Testing a bound from the variance for a quartic-plus-sextic potential on the line

(a) A particle on the line has H = −d²/dx² + V with V = x⁶/2 − x⁴/4 (ħ²/2m = 1). E₀ is its lowest energy. The ground state has no node, so work among even states. By symmetry all formulas are written for x > 0. The state ψ = φ = e^(−x²) has mean energy η and variance σ². Let C = η − σ²/8, which is Temple's formula with the gap above φ in the harmonic problem whose lowest state is φ. Prove or refute the claim E₀ ≥ C.
(b) As in (a), with V = x⁶/2 − x⁴.
(c) As in (a), with V = x⁶/2 − 2x⁴.

Bounds are rounded outwards (lower ones down, upper ones up), energy variances are rounded up, and in the proof C is rounded towards E₀. Percentages come from the rounded numbers as printed.

(a) For ψ = φ = e^(−x²), (H − 2)ψ = (x⁶/2 − x⁴/4 − 4x²)φ. Averaging over the normalized φ², ⟨xⁿ⁺²⟩/⟨xⁿ⟩ = (n + 1)/4, so ⟨x²⟩ = 1/4, ⟨x⁴⟩ = 3/16, ⟨x⁶⟩ = 15/64, ⟨x⁸⟩ = 105/256, ⟨x¹⁰⟩ = 945/1024 and ⟨x¹²⟩ = 10395/4096. Then
  (ψ, (H − 2)ψ) = ⟨x⁶/2 − x⁴/4 − 4x²⟩ = 15/128 − 3/64 − 1 = −119/128
  ‖(H − 2)ψ‖² = ⟨x¹²/4 − x¹⁰/4 − 63x⁸/16 + 2x⁶ + 16x⁴⟩ = 10395/16384 − 945/4096 − 6615/4096 + 15/32 + 3 = 36987/16384
so η = 2 − 119/128 = 137/128 and σ² = 36987/16384 − (119/128)² < 1.4. Exactly, σ² = 11413/8192, so C = 137/128 − (11413/8192)/8 = 58731/65536 > 0.8961. Temple's inequality would need a proof that the rest of the spectrum in this sector lies above 137/128 + 8 = 1161/128.

Take ψ = (1 + x²)φ with φ = e^(−5x²/4), so that ψ′/φ = −5x³/2 − x/2. Averaging over the normalized φ², ⟨xⁿ⁺²⟩/⟨xⁿ⟩ = (n + 1)/5, so ⟨x²⟩ = 1/5, ⟨x⁴⟩ = 3/25, ⟨x⁶⟩ = 3/25, ⟨x⁸⟩ = 21/125 and ⟨x¹⁰⟩ = 189/625. Then
  norm = ⟨x⁴ + 2x² + 1⟩ = 3/25 + 2/5 + 1 = 38/25
  kinetic = ⟨25x⁶/4 + 5x⁴/2 + x²/4⟩ = 3/4 + 3/10 + 1/20 = 11/10
  potential = ⟨x¹⁰/2 + 3x⁸/4 − x⁴/4⟩ = 189/1250 + 63/500 − 3/100 = 309/1250
and E₀ ≤ (11/10 + 309/1250)/(38/25) = 421/475 < 0.8864. That is less than C, so the claim is false.

A valid lower bound. For real W(x), integrating ‖ψ′ + Wψ‖² by parts gives H = A†A + U, with A = d/dx + W and U = V + W′ − W² (W(0) = 0 leaves no boundary term). As A†A ≥ 0, E₀ ≥ inf U, and a number lies under U if the difference can be written with no negative term. With W = kx³ + bx² + ax, U = (1/2 − k²)x⁶ − 2bkx⁵ − (2ak + b² + 1/4)x⁴ − 2abx³ + (3k − a²)x² + 2bx + a, and inf U is largest near a = 0.927, b = −0.292 and k = 0.579. For W = 3x³/5 − 3x²/10 + 23x/25,
  W′ = 9x²/5 − 3x/5 + 23/25 and W² = 9x⁶/25 − 9x⁵/25 + 597x⁴/500 − 69x³/125 + 529x²/625
  U = 7x⁶/50 + 9x⁵/25 − 361x⁴/250 + 69x³/125 + 596x²/625 − 3x/5 + 23/25
  U − 33/40 = (x − 5/4)²[(x − 1/3)²(7x²/50 + 2196x/3125 + 342/625) + 3773x³/37500 + 16177x²/900000] + 997x³/100000 + 39x²/64000 ≥ 0
so E₀ ≥ 33/40 = 0.825.

So 0.8250 ≤ E₀ ≤ 0.8864, a gap of 7.0% of the zero-point energy (0.880). Numerically (uncertified) E₀ ≈ 0.87032. On the same scale the lower bound misses it by 5.2%, and the upper by 1.8%. C ≈ 0.89616 lies above the numerical E₀ by 2.9% of that scale. The next level in this sector is near 7.14, against η ≈ 1.07.

(b) For ψ = φ = e^(−x²), (H − 2)ψ = (x⁶/2 − x⁴ − 4x²)φ. Averaging over the normalized φ², ⟨xⁿ⁺²⟩/⟨xⁿ⟩ = (n + 1)/4, so ⟨x²⟩ = 1/4, ⟨x⁴⟩ = 3/16, ⟨x⁶⟩ = 15/64, ⟨x⁸⟩ = 105/256, ⟨x¹⁰⟩ = 945/1024 and ⟨x¹²⟩ = 10395/4096. Then
  (ψ, (H − 2)ψ) = ⟨x⁶/2 − x⁴ − 4x²⟩ = 15/128 − 3/16 − 1 = −137/128
  ‖(H − 2)ψ‖² = ⟨x¹²/4 − x¹⁰ − 3x⁸ + 8x⁶ + 16x⁴⟩ = 10395/16384 − 945/1024 − 315/256 + 15/8 + 3 = 54987/16384
so η = 2 − 137/128 = 119/128 and σ² = 54987/16384 − (137/128)² < 2.22. Exactly, σ² = 18109/8192, so C = 119/128 − (18109/8192)/8 = 42819/65536 > 0.653. Temple's inequality would need a proof that the rest of the spectrum in this sector lies above 119/128 + 8 = 1143/128.

The state ψ = e^(−ax²/2) has ⟨xⁿ⁺²⟩/⟨xⁿ⟩ = (n + 1)/(2a), and kinetic energy a/2. So ⟨H⟩ = a/2 + 15/(16a³) − 3/(4a²), which has a minimum near a = 1.20, and a = 5/4 gives E₀ ≤ 5/8 + 12/25 − 12/25 = 5/8 = 0.625. That is less than C, so the claim is false.

A valid lower bound. With W = bx³ + ax, U = (1/2 − b²)x⁶ − (2ab + 1)x⁴ + (3b − a²)x² + a, and inf U is largest near a = 0.296 and b = 0.366. For W = 2x³/5 + 3x/10,
  W′ = 6x²/5 + 3/10 and W² = 4x⁶/25 + 6x⁴/25 + 9x²/100
  U = 17x⁶/50 − 31x⁴/25 + 111x²/100 + 3/10
  U − 1/4 = 17x⁶/50 − 31x⁴/25 + 111x²/100 + 1/20 = (17/50)x²(x² − 11/6)² + (1/150)(x² − 59/24)² + 839/86400 ≥ 0
so E₀ ≥ 1/4 = 0.25.

So 0.250 ≤ E₀ ≤ 0.625, a gap of 35% of the zero-point energy (1.07). Numerically (uncertified) E₀ ≈ 0.4758. On the same scale the lower bound misses it by 21%, and the upper by 14%. C ≈ 0.6534 lies above the numerical E₀ by 17% of that scale. The next level in this sector is near 5.36, against η ≈ 0.930.

(c) For ψ = φ = e^(−x²), (H − 2)ψ = (x⁶/2 − 2x⁴ − 4x²)φ. Averaging over the normalized φ², ⟨xⁿ⁺²⟩/⟨xⁿ⟩ = (n + 1)/4, so ⟨x²⟩ = 1/4, ⟨x⁴⟩ = 3/16, ⟨x⁶⟩ = 15/64, ⟨x¹⁰⟩ = 945/1024 and ⟨x¹²⟩ = 10395/4096. Then
  (ψ, (H − 2)ψ) = ⟨x⁶/2 − 2x⁴ − 4x²⟩ = 15/128 − 3/8 − 1 = −161/128
  ‖(H − 2)ψ‖² = ⟨x¹²/4 − 2x¹⁰ + 16x⁶ + 16x⁴⟩ = 10395/16384 − 945/512 + 15/4 + 3 = 90747/16384
so η = 2 − 161/128 = 95/128 and σ² = 90747/16384 − (161/128)² < 3.96. Exactly, σ² = 32413/8192, so C = 95/128 − (32413/8192)/8 = 16227/65536 > 0.24. Temple's inequality would need a proof that the rest of the spectrum in this sector lies above 95/128 + 8 = 1119/128.

The state ψ = e^(−ax²/2) has ⟨xⁿ⁺²⟩/⟨xⁿ⟩ = (n + 1)/(2a), and kinetic energy a/2. So ⟨H⟩ = a/2 + 15/(16a³) − 3/(2a²), which has a minimum near a = 0.850, and a = 1 gives E₀ ≤ 1/2 + 15/16 − 3/2 = −1/16 < −0.06. That is less than C, so the claim is false.

A valid lower bound. With W = bx³ + ax, U = (1/2 − b²)x⁶ − (2ab + 2)x⁴ + (3b − a²)x² + a, and inf U is largest near a = −1.30 and b = 0.675. For W = 27x³/40 − 13x/10,
  W′ = 81x²/40 − 13/10 and W² = 729x⁶/1600 − 351x⁴/200 + 169x²/100
  U = 71x⁶/1600 − 49x⁴/200 + 67x²/200 − 13/10
  U + 33/25 = 71x⁶/1600 − 49x⁴/200 + 67x²/200 + 1/50 = (x² − 14/5)²(71x²/1600 + 1/392) + 93x⁴/98000 + 97x²/70000 ≥ 0
so E₀ ≥ −33/25 = −1.32.

So −1.32 ≤ E₀ ≤ −0.06, a gap of 36% of the zero-point energy (3.52). Numerically (uncertified) E₀ ≈ −1.217. On the same scale the lower bound misses it by 2.9%, and the upper by 33%. C ≈ 0.248 lies above the numerical E₀ by 42% of that scale. The next level in this sector is near 2.17, against η ≈ 0.742.